Contact forces on a line: energy bounds for AAABC with masses 4 : 1 : 1

Particles on a continuous line, at zero total momentum, have H = Σpᵢ²/2mᵢ − Σgᵢⱼ δ(xᵢ − xⱼ), with ħ = 1, masses m_A = 4, m_B = 1 and m_C = 1, and couplings g_AA = 1, g_AB = 1, g_AC = 4 and g_BC = 0. Like particles are bosons. Bound the bottom E of the spectrum of AAABC, and test its stability.

Bounds given as decimals are rounded outwards (lower ones down, upper ones up), and decimal values of ε down. Percentages come from the printed numbers.

Pairs. If the kinetic energy is shared out as Σaᵢⱼpᵢⱼ², with pᵢⱼ conjugate to xᵢ − xⱼ, each attractive pair contributes at least −g²/4a. With μ the reduced mass, the naive a = 1/(8μ) drops the pairs' overall motion, and Hall and Post's a = (mᵢ + mⱼ)/(2μΣm) does not. Their optimized version also mixes spectators' momenta into each pᵢⱼ (particles are numbered alphabetically). Percentages are gaps to the best upper bound, relative to its size.
The attractive pairs AA, AB and AC get a = (1/16, 5/32, 5/32) and E ≥ 3 × (−4) + 3 × (−8/5) + 3 × (−128/5) = −468/5 (138%), or a = (1/7, 25/112, 25/112) and E ≥ 3 × (−7/4) + 3 × (−28/25) + 3 × (−448/25) ≥ −62.37 (58%). With p₁₂ = (p₁ − p₂)/2, p₁₄ = (p₁ − p₄)/2 + (471/1124)(p₂ + p₃) + (491/1124)p₅ and p₁₅ = (p₁ − p₅)/2 + (8/107)(p₂ + p₃) + (18/107)p₄, the shares can be a = (0.08012, 0.2006, 0.3516), rounded down, and E ≥ −47.23 (20%).

Orderings. Cut space into the orderings of the particles, and split each contact's g into shares y and y′ for the two orderings that meet there. In one ordering, give the particles numbers u that step up by y from left to right. Completing the squares |∂ᵢΨ + 2mᵢuᵢΨ|², with Σmu shifted to 0, absorbs those shares and leaves the energy ε = −2[Σmu² − (Σmu)²/Σm], so E ≥ min ε. One choice is y = g/2. Another is Barta's, 2mᵢuᵢ = −∂ᵢ ln ψ for ψ = exp(−Σκᵢⱼ|xᵢ − xⱼ|) with κ = μg, and then ε is ψ's local energy. Mirror images are counted together.
Here κ = 2 (AA), 4/5 (AB), 16/5 (AC) and 0 (BC).
ordering | ε for y = g/2 | 2mu from ψ | its ε
AAABC | −52/7 | −8, −4, 0, 12/5, 48/5 | −1474/25
AAACB | −178/7 | −8, −4, 0, 48/5, 12/5 | −1474/25
AABAC | −677/28 | −8, −4, 4/5, 8/5, 48/5 | −1418/25
AABCA | −290/7 | −8, −4, 4/5, 16/5, 8 | −586/25
AACAB | −3317/28 | −8, −4, 16/5, 32/5, 12/5 | −578/25
AACBA | −332/7 | −8, −4, 16/5, 4/5, 8 | −586/25
ABAAC | −23 | −8, −4/5, −12/5, 8/5, 48/5 | −1386/25
ABACA | −3317/28 | −8, −4/5, −12/5, 16/5, 8 | −554/25
ACAAB | −755/7 | −8, −16/5, 12/5, 32/5, 12/5 | −546/25
BAAAC | −509/28 | −12/5, −32/5, −12/5, 8/5, 48/5 | −1378/25
Halving is limited by AACAB, where u = (0, 1/2, 5/2, 9/2, 5) and E ≥ −2[453/4 − (55/2)²/14] = −3317/28 (201%). Barta's choice is limited by AAABC, and gives E ≥ −1474/25 (50%).

Best shares. Maximizing min ε, with y + y′ ≥ g at each contact, is a convex problem, whose solution is rounded here. The last column compares its multipliers with the orderings' probabilities in the best one-term trial state, each rounded so that they add up to 1.
ordering | y | ε | probability
AAABC | 0.5, 0.5, 0.94, 2.88 | −40.74 | 0.054 / 0.047
AAACB | 0.5, 0.5, 3.82, −2.88 | −40.74 | 0.204 / 0.155
AABAC | 0.5, 0.78, 0.06, 3.51 | −40.69 | 0.049 / 0.043
AABCA | 0.5, 0.74, 1.14, 0.49 | −40.53 | 0.029 / 0.037
AACAB | 0.5, 2, 0.18, 0.05 | −40.84 | 0.143 / 0.171
AACBA | 0.5, 2.42, −1.14, 0.95 | −40.67 | 0.035 / 0.044
ABAAC | 0.67, 0.22, 0.5, 3.57 | −40.82 | 0.061 / 0.056
ABACA | 0.72, 0.26, 1.58, 0.43 | −40.91 | 0.037 / 0.048
ACAAB | 0.19, 2, 0.5, 0.28 | −40.49 | 0.149 / 0.185
BAAAC | 0.33, 0.5, 0.5, 3.81 | −40.80 | 0.239 / 0.214
So E ≥ −40.91, and with six decimals in y, E ≥ −40.73 (3.5%, 0.1 s).

Upper bounds. The state exp(−Σ c × gap between neighbours) is continuous if each rate c depends only on the two groups that the gap separates, and an ordering then has weight Π1/c, as does its mirror image.
Barta's ψ has c = 8 (A|AABC), 12/5 (B|AAAC), 48/5 (C|AAAB), 12 (AA|ABC), 44/5 (AB|AAC), 56/5 (AC|AAB) and 12 (BC|AAA), and the weighted mean of its ε gives E ≤ −37.56. Rates (9.6, 2.5, 8.3, 13, 10, 12, 11) give −38.99, and a sum of six such terms gives −39.37 (7.1 s).

Result. The same method bounds the fragments, whose energies are the break-up thresholds. For the whole cluster, −40.73 ≤ E ≤ −39.37. The thresholds obey E(AAAC) ≥ −37.62, E(AABC) ≥ −20.29, E(AAC) + E(AB) ≥ −19.22 and E(AAB) + E(AC) ≥ −8.74, and the rest are no lower than the last, so AAABC is stable by at least 1.7.